From DQG towards DQG+T1+T2, one inequality at a time: propadienone (H₂CCCO) with C1–C2 at 1.6 Å, (4e, 4o)

The model geometry is planar Cs, with these bond lengths in Å: C1–C2 1.31; C2–C3 1.27; C3–O 1.17; C1–H1 1.08; C1–H2 1.08. Angles: C3–C2–C1 160°, O–C3–C2 169°, H1–C1–C2 121°, H2–C1–C2 123°. Dihedrals: O–C3–C2–C1 180°, C3–C2–C1–H1 180°. From there C1–C2 is set to 1.6 Å, the pieces moving rigidly. H is the Coulomb Hamiltonian of 4 electrons in the 4 natural orbitals of a ¹A′ CASSCF/cc-pVDZ solution, with 12 inner orbitals (11 a′, 1 a″) kept full. This finite model is defined by its integrals in double precision, and its lower bounds say nothing about the continuum.

Orbitals (Cs labels; main atomic weights):
1 (a′): σ(C1–C2); C1 2p 36%, C2 2p 32%, C2 2s 20%
2 (a″): π(C1–C2); C2 2p 47%, C1 2p 44%
3 (a″): π*(C1–C2); C1 2p 55%, C2 2p 34%
4 (a′): σ*(C1–C2); C1 2p 32%, C2 2s 29%, C1 2s 19%

The determinant Φ with occupations |2200⟩ lies at −189.4794 hartree. E is H's lowest singlet eigenvalue, in millihartree (mEh) from there, and −E will be called the correlation energy. Starting from the DQG lower bound, how much does each short violated inequality of type T1 or T2 buy?

Energy bounds are rounded outwards (lower ones down, upper ones up). The gaps and percentages that follow come from the printed numbers.

⟨H⟩ is linear in the one- and two-electron density matrices (the moments), so its minimum under conditions that every state obeys is a lower bound, here certified in interval arithmetic. The minimizing moments are called the optimum. With annihilators a, occupations n = a†a and their total N, ⟨B†B⟩ ≥ 0 for any linear combination B of monomials aa (D), a†a† (Q) or a†a (G). For aaa (T1) or a†aa (T2), the three-electron terms cancel in ⟨B†B + BB†⟩ ≥ 0. The moments are spin-invariant, and obey the sum rules ⟨X(N − 4)⟩ = ⟨XS_z⟩ = 0 for X = 1 or a†a.

Full CI (12 ¹A′ functions) gives a state Ψ with the leading weights |2200⟩ 0.8959, |2020⟩ 0.0776, |1111⟩ 0.0165, |0202⟩ 0.0075, |0022⟩ 0.0017, |2002⟩ 0.0005 and occupations 1.965, 1.824, 0.176, 0.036. Ψ proves E ≤ −82.2928 and is numerically exact, so a lower bound's gap to that is its own slack. DQG gives E ≥ −85.42, a gap of 3.8% of the correlation energy, and DQG+T1+T2 gives E ≥ −82.4054 (0.14%, in 0.1 s). Each step below finds a few monomials that expose a violation in the last optimum, imposes the condition on all their combinations (a small block of its matrix), and minimizes again. Progress is given as a share of the way from DQG to DQG+T1+T2. Moments are uncertified, and those of the DQG optimum include the occupations 1.961, 1.813, 0.186, 0.039.

Step 1. The optimum violates T1 on orbitals 2 [π(C1–C2)], 3 [π*(C1–C2)] and 4 [σ*(C1–C2)]. Take B₁ = a₄↓a₃↑a₂↑ and B₂ = a₄↑a₃↑a₂↓ (braces are anticommutators).
rounded mean of | Ψ | DQG
{B₁†, B₁} = n₂↑n₃↑n₄↓ + (1−n₂↑)(1−n₃↑)(1−n₄↓) = 1 − n₂↑ − n₃↑ − n₄↓ + n₂↑n₃↑ + n₂↑n₄↓ + n₃↑n₄↓ | 0.0037 | 0.0021
{B₂†, B₂} = n₂↓n₃↑n₄↑ + (1−n₂↓)(1−n₃↑)(1−n₄↑) | 0.0019 | −0.0004
{B₁†, B₂} = [n₃↑ + (1−n₃↑)]a†₂↑a†₄↓a₄↑a₂↓ = a†₂↑a†₄↓a₄↑a₂↓ | 0.0027 | 0.0035
The last column's −0.0004 for B₂ is already impossible, and the cross term makes it worse. For B = B₁ − B₂, ⟨B†B + BB†⟩ = 0.0021 − 0.0004 − 2×0.0035 = −0.0053, against 0.0002 in Ψ. Then E ≥ −84.92, up by 0.50, and 17% of the way.

Step 2. The optimum violates T1 on orbitals 1 [σ(C1–C2)], 2 [π(C1–C2)], 3 [π*(C1–C2)] and 4 [σ*(C1–C2)]. Take B₁ = a₃↓a₂↑a₁↑ and B₂ = a₄↑a₁↓a₁↑.
rounded mean of | Ψ | after step 1
{B₁†, B₁} = n₁↑n₂↑n₃↓ + (1−n₁↑)(1−n₂↑)(1−n₃↓) = 1 − n₁↑ − n₂↑ − n₃↓ + n₁↑n₂↑ + n₁↑n₃↓ + n₂↑n₃↓ | 0.0019 | 0.0003
{B₂†, B₂} = n₁↑n₁↓n₄↑ + (1−n₁↑)(1−n₁↓)(1−n₄↑) | 0.0006 | 0.0002
{B₁†, B₂} = [n₁↑ + (1−n₁↑)]a†₂↑a†₃↓a₄↑a₁↓ = a†₂↑a†₃↓a₄↑a₁↓ | −0.0010 | −0.0037
In the last column the cross term's size exceeds the Cauchy–Schwarz limit √(0.0003×0.0002) = 0.0002. For B = B₁ + B₂, ⟨B†B + BB†⟩ = 0.0003 + 0.0002 − 2×0.0037 = −0.0069, against 0.0005 in Ψ. Then E ≥ −84.38, up by 0.54, and 34% of the way.

Step 3. The optimum violates T1 on orbitals 1 [σ(C1–C2)], 2 [π(C1–C2)] and 3 [π*(C1–C2)]. Take B₁ = a₃↑a₂↑a₁↓ and B₂ = a₃↓a₂↑a₁↑.
rounded mean of | Ψ | after step 2
{B₁†, B₁} = n₁↓n₂↑n₃↑ + (1−n₁↓)(1−n₂↑)(1−n₃↑) = 1 − n₁↓ − n₂↑ − n₃↑ + n₁↓n₂↑ + n₁↓n₃↑ + n₂↑n₃↑ | 0.0037 | 0.0015
{B₂†, B₂} = n₁↑n₂↑n₃↓ + (1−n₁↑)(1−n₂↑)(1−n₃↓) | 0.0019 | 0.0004
{B₁†, B₂} = [n₂↑ + (1−n₂↑)]a†₁↓a†₃↑a₃↓a₁↑ = a†₁↓a†₃↑a₃↓a₁↑ | 0.0027 | 0.0033
For B = B₁ − B₂, the last column gives ⟨B†B + BB†⟩ = 0.0015 + 0.0004 − 2×0.0033 = −0.0047, against 0.0002 in Ψ. Then E ≥ −84.11, up by 0.27, and 43% of the way.

Step 4. The optimum violates T2 on orbitals 1 [σ(C1–C2)], 2 [π(C1–C2)], 3 [π*(C1–C2)] and 4 [σ*(C1–C2)]. Take B₁ = a†₄↓a₂↓a₂↑, B₂ = a†₄↓a₃↓a₃↑ and B₃ = a†₁↓a₃↑a₂↓.
rounded mean of | Ψ | after step 3
{B₁†, B₁} = n₂↑n₂↓(1−n₄↓) + (1−n₂↑)(1−n₂↓)n₄↓ = n₄↓ + n₂↑n₂↓ − n₂↑n₄↓ − n₂↓n₄↓ | 0.8982 | 0.8971
{B₂†, B₂} = n₃↑n₃↓(1−n₄↓) + (1−n₃↑)(1−n₃↓)n₄↓ | 0.0858 | 0.0912
{B₃†, B₃} = (1−n₁↓)n₂↓n₃↑ + n₁↓(1−n₂↓)(1−n₃↑) | 0.0115 | 0.0080
{B₁†, B₂} = [(1−n₄↓) + n₄↓]a†₂↑a†₂↓a₃↓a₃↑ = a†₂↑a†₂↓a₃↓a₃↑ | −0.2672 | −0.2756
{B₁†, B₃} = −[n₂↓ + (1−n₂↓)]a†₁↓a†₂↑a₄↓a₃↑ = −a†₁↓a†₂↑a₄↓a₃↑ | 0.0729 | 0.0712
{B₂†, B₃} = −[n₃↑ + (1−n₃↑)]a†₁↓a†₃↓a₄↓a₂↓ = −a†₁↓a†₃↓a₄↓a₂↓ | −0.0270 | −0.0278
For B = B₁ + 5B₂ + 7B₃, the last column gives ⟨B†B + BB†⟩ = 0.8971 + 25×0.0912 + 49×0.0080 − 10×0.2756 + 14×0.0712 − 70×0.0278 = −0.1361, against 0.0653 in Ψ. Then E ≥ −83.78, up by 0.33, and 54% of the way.

Step 5. The optimum violates T1 on orbitals 1 [σ(C1–C2)], 2 [π(C1–C2)], 3 [π*(C1–C2)] and 4 [σ*(C1–C2)]. Take B₁ = a₄↑a₂↓a₂↑, B₂ = a₃↑a₂↓a₁↑ and B₃ = a₄↑a₁↓a₁↑.
rounded mean of | Ψ | after step 4
{B₁†, B₁} = n₂↑n₂↓n₄↑ + (1−n₂↑)(1−n₂↓)(1−n₄↑) = 1 − n₂↑ − n₂↓ − n₄↑ + n₂↑n₂↓ + n₂↑n₄↑ + n₂↓n₄↑ | 0.0852 | 0.0886
{B₂†, B₂} = n₁↑n₂↓n₃↑ + (1−n₁↑)(1−n₂↓)(1−n₃↑) | 0.0109 | 0.0102
{B₃†, B₃} = n₁↑n₁↓n₄↑ + (1−n₁↑)(1−n₁↓)(1−n₄↑) | 0.0006 | 0.0005
{B₁†, B₂} = [n₂↓ + (1−n₂↓)]a†₂↑a†₄↑a₃↑a₁↑ = a†₂↑a†₄↑a₃↑a₁↑ | 0.0270 | 0.0279
{B₁†, B₃} = [n₄↑ + (1−n₄↑)]a†₂↑a†₂↓a₁↓a₁↑ = a†₂↑a†₂↓a₁↓a₁↑ | 0.0049 | 0.0032
{B₂†, B₃} = [n₁↑ + (1−n₁↑)]a†₂↓a†₃↑a₄↑a₁↓ = a†₂↓a†₃↑a₄↑a₁↓ | 0.0024 | 0.0028
For B = B₁ − 3B₂ + 4B₃, the last column gives ⟨B†B + BB†⟩ = 0.0886 + 9×0.0102 + 16×0.0005 − 6×0.0279 + 8×0.0032 − 24×0.0028 = −0.0206, against 0.0125 in Ψ. Then E ≥ −83.47, up by 0.31, and 65% of the way.

Step 6. The optimum violates T1 on orbitals 1 [σ(C1–C2)], 2 [π(C1–C2)], 3 [π*(C1–C2)] and 4 [σ*(C1–C2)]. Take B₁ = a₄↑a₃↓a₁↑ and B₂ = a₃↓a₃↑a₂↑.
rounded mean of | Ψ | after step 5
{B₁†, B₁} = n₁↑n₃↓n₄↑ + (1−n₁↑)(1−n₃↓)(1−n₄↑) = 1 − n₁↑ − n₃↓ − n₄↑ + n₁↑n₃↓ + n₁↑n₄↑ + n₃↓n₄↑ | 0.0037 | 0.0032
{B₂†, B₂} = n₂↑n₃↑n₃↓ + (1−n₂↑)(1−n₃↑)(1−n₃↓) | 0.0006 | 0.0005
{B₁†, B₂} = −[n₃↓ + (1−n₃↓)]a†₁↑a†₄↑a₃↑a₂↑ = −a†₁↑a†₄↑a₃↑a₂↑ | −0.0014 | −0.0018
In the last column the cross term's size exceeds the Cauchy–Schwarz limit √(0.0032×0.0005) = 0.0013. For B = B₁ + 2B₂, ⟨B†B + BB†⟩ = 0.0032 + 4×0.0005 − 4×0.0018 = −0.0020, against 0.0005 in Ψ. Then E ≥ −83.41, up by 0.06, and 67% of the way.

Step 7. The optimum violates T1 on orbitals 1 [σ(C1–C2)], 2 [π(C1–C2)], 3 [π*(C1–C2)] and 4 [σ*(C1–C2)]. Take B₁ = a₄↑a₃↓a₃↑, B₂ = a₄↑a₂↓a₂↑ and B₃ = a₃↑a₂↓a₁↑.
rounded mean of | Ψ | after step 6
{B₁†, B₁} = n₃↑n₃↓n₄↑ + (1−n₃↑)(1−n₃↓)(1−n₄↑) = 1 − n₃↑ − n₃↓ − n₄↑ + n₃↑n₃↓ + n₃↑n₄↑ + n₃↓n₄↑ | 0.8976 | 0.8958
{B₂†, B₂} = n₂↑n₂↓n₄↑ + (1−n₂↑)(1−n₂↓)(1−n₄↑) | 0.0852 | 0.0885
{B₃†, B₃} = n₁↑n₂↓n₃↑ + (1−n₁↑)(1−n₂↓)(1−n₃↑) | 0.0109 | 0.0100
{B₁†, B₂} = [n₄↑ + (1−n₄↑)]a†₃↑a†₃↓a₂↓a₂↑ = a†₃↑a†₃↓a₂↓a₂↑ | −0.2672 | −0.2711
{B₁†, B₃} = [n₃↑ + (1−n₃↑)]a†₃↓a†₄↑a₂↓a₁↑ = a†₃↓a†₄↑a₂↓a₁↑ | −0.0729 | −0.0734
{B₂†, B₃} = [n₂↓ + (1−n₂↓)]a†₂↑a†₄↑a₃↑a₁↑ = a†₂↑a†₄↑a₃↑a₁↑ | 0.0270 | 0.0279
For B = B₁ + 5B₂ − 6B₃, the last column gives ⟨B†B + BB†⟩ = 0.8958 + 25×0.0885 + 36×0.0100 − 10×0.2711 + 12×0.0734 − 60×0.0279 = −0.0359, against 0.0028 in Ψ. Then E ≥ −83.32, up by 0.09, and 70% of the way.

Step 8. The optimum violates T1 on orbitals 1 [σ(C1–C2)], 2 [π(C1–C2)], 3 [π*(C1–C2)] and 4 [σ*(C1–C2)]. Take B₁ = a₄↓a₃↑a₂↑, B₂ = a₄↑a₃↑a₂↓ and B₃ = a₄↑a₁↓a₁↑, with {B₁†, B₃} = 0.
rounded mean of | Ψ | after step 7
{B₁†, B₁} = n₂↑n₃↑n₄↓ + (1−n₂↑)(1−n₃↑)(1−n₄↓) = 1 − n₂↑ − n₃↑ − n₄↓ + n₂↑n₃↑ + n₂↑n₄↓ + n₃↑n₄↓ | 0.00370 | 0.00305
{B₂†, B₂} = n₂↓n₃↑n₄↑ + (1−n₂↓)(1−n₃↑)(1−n₄↑) | 0.00191 | 0.00224
{B₃†, B₃} = n₁↑n₁↓n₄↑ + (1−n₁↑)(1−n₁↓)(1−n₄↑) | 0.00059 | 0.00043
{B₁†, B₂} = [n₃↑ + (1−n₃↑)]a†₂↑a†₄↓a₄↑a₂↓ = a†₂↑a†₄↓a₄↑a₂↓ | 0.00266 | 0.00261
{B₂†, B₃} = [n₄↑ + (1−n₄↑)]a†₂↓a†₃↑a₁↓a₁↑ = a†₂↓a†₃↑a₁↓a₁↑ | 0.00000 | −0.00073
For B = B₁ − B₂ − B₃, the last column gives ⟨B†B + BB†⟩ = 0.00305 + 0.00224 + 0.00043 − 2×0.00261 − 2×0.00073 = −0.00096, against 0.00088 in Ψ. Then E ≥ −83.30, up by 0.02, and 70% of the way.

Some later steps, taken in the same way:
step | type | the block's lowest eigenvalue | E ≥ | of the way | gap over −E
10 | T1 | −0.00017 | −83.26 | 72% | 1.2%
15 | T1 | −0.00014 | −83.16 | 75% | 1.1%
20 | T1 | −0.00023 | −83.12 | 76% | 1.0%
30 | T1 | −0.000005 | −83.09 | 77% | 0.97%
34 | T1 | −0.000004 | −83.09 | 77% | 0.97%

At step 10, withdrawing the block of step 1, 2, 3, 4, 5, 6, 7 or 8 would cost under 0.01, under 0.01, 0.47, under 0.01, 0.10, under 0.01, 0.13 or 0.01 mEh. After step 34 the search finds nothing more to add. After step 34, the whole matrices still have an eigenvalue of −0.00044 in T1 and −0.0013 in T2.